H₅⁴⁺ as an even chain of five, lowest δ state: a lower bound from the local energy, built term by term

An electron moves around these fixed nuclei, with positions (x, y, z) in bohr:
  1: charge 1 at (0, 0, −7.2)
  2: charge 1 at (0, 0, −3.6)
  3: charge 1 at (0, 0, 0)
  4: charge 1 at (0, 0, 3.6)
  5: charge 1 at (0, 0, 7.2)
E is the lowest level that is odd in x and y. In atomic units, without the constant repulsion between the nuclei, H = −∇²/2 + V, where V is the sum over the nuclei of −(charge)/(distance from the nucleus). The lowest such state is χ = xy times a positive function, as it has no nodes beyond those that its symmetry forces. Since ∇²χ = 0, ∇²(χf) = χΔf, where Δf = ∇²f + 2∇χ·∇f/χ.
A variational calculation with many Gaussians gives E ≈ −0.6039 (computed). The task is to prove a lower bound without a basis set.

Terms that are alike share a coefficient, and are written as sums:
  Σ is over all the nuclei
  Σ_A is over nuclei 1 and 5
  Σ_B is over nuclei 2 and 4
  Σ_C is over nucleus 3
  Σ_K is over the pairs (1, 2) and (5, 4), 3.6 apart
  Σ_L is over the pairs (2, 3) and (4, 3), 3.6 apart
Inside a sum, a is the electron's distance from the first nucleus and b from the second. So |∇a| = 1 and Δa = 6/a, and c = ∇a·∇b is the cosine of the angle between the directions to the two nuclei. Also r² = x² + y² + z².

The local energy of φ = χ exp(−S) is
  W = Hφ/φ = V + ΔS/2 − |∇S|²/2.
For any state ψ of this symmetry, integration by parts gives ⟨ψ|H − W|ψ⟩ = ∫|∇ψ − ψ∇φ/φ|²/2 ≥ 0, so E ≥ inf W (Barta's inequality). Here S must be finite inside the region. It may have cusps, but no kink across a surface, which would add a delta function to W. W is concave in the coefficients of S, so optimizing them is a convex problem with one constraint for each configuration, and only a few constraints are active. Limits are for ε → 0⁺. Where W diverges, the constraint is that its leading coefficient is not negative. Multipliers and optimized values are only computed. The multipliers add up to 1, apart from those where W diverges, and negligible ones are left out. “Proved” means that W ≥ the bound was verified for all configurations by interval arithmetic on boxes, with 1/r as a coordinate far away, and with each pole bounded through its coefficient. Proved bounds are rounded down, and the gaps and their percentages come from the bounds and E as printed.

Start with S = α Σ_A(a) + β Σ_B(a) + γ Σ_C(a), a product of orbitals on all the nuclei. W's poles at the nuclei must not be negative, so α ≥ 1/3, β ≥ 1/3 and γ ≥ 1/3. But far away all the ∇a are parallel, so |∇S|² tends to at least 25/9, and the best bound is only −25/18. S needs each cusp only near its own nucleus.

Each new term comes from a scan of simple ones, with additive constants sized from the variational calculation. Every candidate in turn is added, with all the coefficients roughly optimized, and one is picked by how close its bound comes to the computed E, with a penalty for a long formula. The other candidates shown are sampled afterwards, favouring those that gain, but leaving out any that beat it or nearly tie. Pairs of the candidates shown are tried too, though some may be skipped. A pair is kept only if it looks clearly better than those tried that include the term picked and have no tiny coefficient. The search also tries dropping a term that it added earlier, or changing any additive constant in it. These tries are reported only when they are adopted.

Round 1. About 170 candidates are tried for a term δf, including these:
  f = Σ_K((a − b)²/(a + b)²), Δf = Σ_K(12(a − b)/(a(a + b)²) − 12(a − b)/(b(a + b)²) + 4(1 − c)/(a + b)² − 12(a − b)²/(a(a + b)³) − 12(a − b)²/(b(a + b)³) + 12(1 + c)(a − b)²/(a + b)⁴).
  f = Σ_L((a − b)²), Δf = Σ_L(28 − 12a/b − 12b/a − 4c).
  f = Σ_B(√(20 + a²)), Δf = Σ_B(7/√(20 + a²) − a²/((20 + a²)√(20 + a²))).
  f = Σ_K(a/(a + b)), Δf = Σ_K(6/(a(a + b)) − 2(4 + c)/(a + b)² − 6a/(b(a + b)²) + 4a(1 + c)/(a + b)³).
  f = 1/Σ(1/(20 + a)), for which, with m for the sum, ∇m = Σ((−1/(20 + a)²)∇a), Δm = Σ(2/(20 + a)³ − 6/(a(20 + a)²)) and Δf = 2|∇m|²/m³ − Δm/m².
  f = z²/√(5 + r²), Δf = −11z²/((5 + r²)√(5 + r²)) + 3r²z²/((5 + r²)²√(5 + r²)) + 2/√(5 + r²).
  f = ln(Σ_A(exp(−0.25a)) + Σ_B(exp(−0.25a)) + 2 Σ_C(exp(−0.25a))).
With all the coefficients optimized again:
  f | best δ | bound
  Σ_K((a − b)²/(a + b)²) | −0.51 | −0.8470
  Σ_L((a − b)²) | −0.060 | −0.6471
  Σ_B(√(20 + a²)) | −0.68 | −0.6265
  Σ_K(a/(a + b)) | no gain (meaning under about 1% of what is left to gain)
  1/Σ(1/(20 + a)) | 8.2 | −0.6151
  z²/√(5 + r²) | no gain
  ln(Σ_A(exp(−0.25a)) + Σ_B(exp(−0.25a)) + 2 Σ_C(exp(−0.25a))) | −2.3 | −0.6064
Keep ln(Σ_A(exp(−0.25a)) + Σ_B(exp(−0.25a)) + 2 Σ_C(exp(−0.25a))), so that S = α Σ_A(a) + β Σ_B(a) + γ Σ_C(a) + δ ln(Σ_A(exp(−0.25a)) + Σ_B(exp(−0.25a)) + 2 Σ_C(exp(−0.25a))).
With δ = −2.25, γ = −0.024, β = 0.105 and α = 0.122, E ≥ −0.6066 is proved, which leaves a gap of 0.0027 to the computed E.

Round 2. About 120 candidates are tried for a term ηf, including these:
  f = Σ_A(a²/(5 + a)), Δf = Σ_A(14/(5 + a) − 10a/(5 + a)² + 2a²/(5 + a)³).
  f = Σ_L(ab/(a + b)), Δf = Σ_L(6a/(b(a + b)) + 6b/(a(a + b)) + 2c/(a + b) − 2a(4 + c)/(a + b)² − 2b(4 + c)/(a + b)² + 4ab(1 + c)/(a + b)³).
  f = Σ_A(√(20 + a²)), Δf = Σ_A(7/√(20 + a²) − a²/((20 + a²)√(20 + a²))).
  f = Σ_K(ln(5 + ab)), Δf = Σ_K(6a/(b(5 + ab)) + 6b/(a(5 + ab)) + 2c/(5 + ab) − a²/(5 + ab)² − b²/(5 + ab)² − 2abc/(5 + ab)²).
  f = Σ_L(ln(a + b)), Δf = Σ_L(6/(a(a + b)) + 6/(b(a + b)) − 2(1 + c)/(a + b)²).
With all the coefficients optimized again:
  f | best η | bound
  Σ_A(a²/(5 + a)) | 0.14 | −0.60539
  Σ_L(ab/(a + b)) | no gain
  Σ_A(√(20 + a²)) | 0.11 | −0.60528
  Σ_K(ln(5 + ab)) | −0.096 | −0.60626
  Σ_L(ln(a + b)) | −0.045 | −0.60615
Keep Σ_A(√(20 + a²)), so that S = α Σ_A(a) + β Σ_B(a) + γ Σ_C(a) + δ ln(Σ_A(exp(−0.25a)) + Σ_B(exp(−0.25a)) + 2 Σ_C(exp(−0.25a))) + η Σ_A(√(20 + a²)).
With η = 0.1, δ = −2.37, γ = −0.043, β = 0.102 and α = 0.0356, E ≥ −0.60531 is proved, which leaves a gap of 0.0014.
At the optimum, the active constraints are:
  (1) (5.5, 0, 0.5), 5.5 from nucleus 3: multiplier 0.52
  (2) (2.9, 0, 3), 3.0 from nucleus 4: multiplier 0.46
  (3) (0.9, 0, 0), 0.90 from nucleus 3: multiplier 0.02

Round 3. About 100 candidates are tried for a term ζf, including these:
  f = Σ_L(ln(5 + ab)), Δf = Σ_L(6a/(b(5 + ab)) + 6b/(a(5 + ab)) + 2c/(5 + ab) − a²/(5 + ab)² − b²/(5 + ab)² − 2abc/(5 + ab)²).
  f = Σ_K(1/(a² + b²)), Δf = Σ_K(−28/(a² + b²)² + 8a²/(a² + b²)³ + 8b²/(a² + b²)³ + 16abc/(a² + b²)³).
  f = Σ_K((a − b)³), Δf = Σ_K(−18a²/b + 66a + 18b²/a − 66b − 12ac + 12bc).
  f = Σ_K((a − b)⁴), Δf = Σ_K(24(a − b)³/a − 24(a − b)³/b + 24(1 − c)(a − b)²).
  f = Σ_A(ln(1 + a)), Δf = Σ_A(6/(a(1 + a)) − 1/(1 + a)²).
  f = Σ_L(a/(5 + b)), Δf = Σ_L(6/(a(5 + b)) − 6a/(b(5 + b)²) − 2c/(5 + b)² + 2a/(5 + b)³).
With all the coefficients optimized again:
  f | best ζ | bound
  Σ_L(ln(5 + ab)) | 0.021 | −0.60509
  Σ_K(1/(a² + b²)) | no gain
  Σ_K((a − b)³) | 0.00069 | −0.60453
  Σ_K((a − b)⁴) | 0.000085 | −0.60497
  Σ_A(ln(1 + a)) | −0.036 | −0.60527
  Σ_L(a/(5 + b)) | −0.19 | −0.60498
Keep Σ_K((a − b)³), so that S = α Σ_A(a) + β Σ_B(a) + γ Σ_C(a) + δ ln(Σ_A(exp(−0.25a)) + Σ_B(exp(−0.25a)) + 2 Σ_C(exp(−0.25a))) + η Σ_A(√(20 + a²)) + ζ Σ_K((a − b)³).
With ζ = 0.0007, η = 0.144, δ = −2.51, γ = −0.052, β = 0.1098 and α = −0.0275, E ≥ −0.60455 is proved, which leaves a gap of 0.00065.
At the optimum, the active constraints are:
  (1) (3.4, 0, 3.1), 3.4 from nucleus 4: multiplier 0.44
  (2) (5.9, 0, 2.5), 6.0 from nucleus 4: multiplier 0.38
  (3) (2.4, 0, 0), 2.4 from nucleus 3: multiplier 0.17
  (4) (0, 0, 2.6), 1.0 from nucleus 4: multiplier 0.008
  (5) (0, 0, 6), 1.2 from nucleus 5: multiplier 0.002

Round 4. About 100 candidates are tried for a term κf, including these:
  f = ln(Σ(1/(10 + a)⁴)), for which, with m for the sum, ∇m = Σ((−4/(10 + a)⁵)∇a), Δm = Σ(20/(10 + a)⁶ − 24/(a(10 + a)⁵)) and Δf = Δm/m − |∇m|²/m².
  f = Σ_L(ln(a + b)).
  f = ln(Σ_A(exp(−0.6a)) + 2 Σ_B(exp(−0.6a)) + Σ_C(exp(−0.6a))).
  f = ln(Σ_A(exp(−0.6a)) + 1.5 Σ_B(exp(−0.6a)) + Σ_C(exp(−0.6a))).
With all the coefficients optimized again:
  f | best κ | bound
  ln(Σ(1/(10 + a)⁴)) | −0.16 | −0.60445
  Σ_L(ln(a + b)) | 0.0094 | −0.60452
  ln(Σ_A(exp(−0.6a)) + 2 Σ_B(exp(−0.6a)) + Σ_C(exp(−0.6a))) | −0.033 | −0.60437
  ln(Σ_A(exp(−0.6a)) + 1.5 Σ_B(exp(−0.6a)) + Σ_C(exp(−0.6a))) | −0.053 | −0.60434
Keep ln(Σ_A(exp(−0.6a)) + 1.5 Σ_B(exp(−0.6a)) + Σ_C(exp(−0.6a))), so that S = α Σ_A(a) + β Σ_B(a) + γ Σ_C(a) + δ ln(Σ_A(exp(−0.25a)) + Σ_B(exp(−0.25a)) + 2 Σ_C(exp(−0.25a))) + η Σ_A(√(20 + a²)) + ζ Σ_K((a − b)³) + κ ln(Σ_A(exp(−0.6a)) + 1.5 Σ_B(exp(−0.6a)) + Σ_C(exp(−0.6a))).
With κ = −0.05, ζ = 0.0005, η = 0.12, δ = −2.146, γ = −0.018, β = 0.1086 and α = 0.00955, E ≥ −0.60436 is proved, which leaves a gap of 0.00046.

In all, S = 0.00955 Σ_A(a) + 0.1086 Σ_B(a) − 0.018 Σ_C(a) − 2.146 ln(Σ_A(exp(−0.25a)) + Σ_B(exp(−0.25a)) + 2 Σ_C(exp(−0.25a))) + 0.12 Σ_A(√(20 + a²)) + 0.0005 Σ_K((a − b)³) − 0.05 ln(Σ_A(exp(−0.6a)) + 1.5 Σ_B(exp(−0.6a)) + Σ_C(exp(−0.6a)))
gives E ≥ −0.60436. The gap is 0.076% of the binding energy, −E.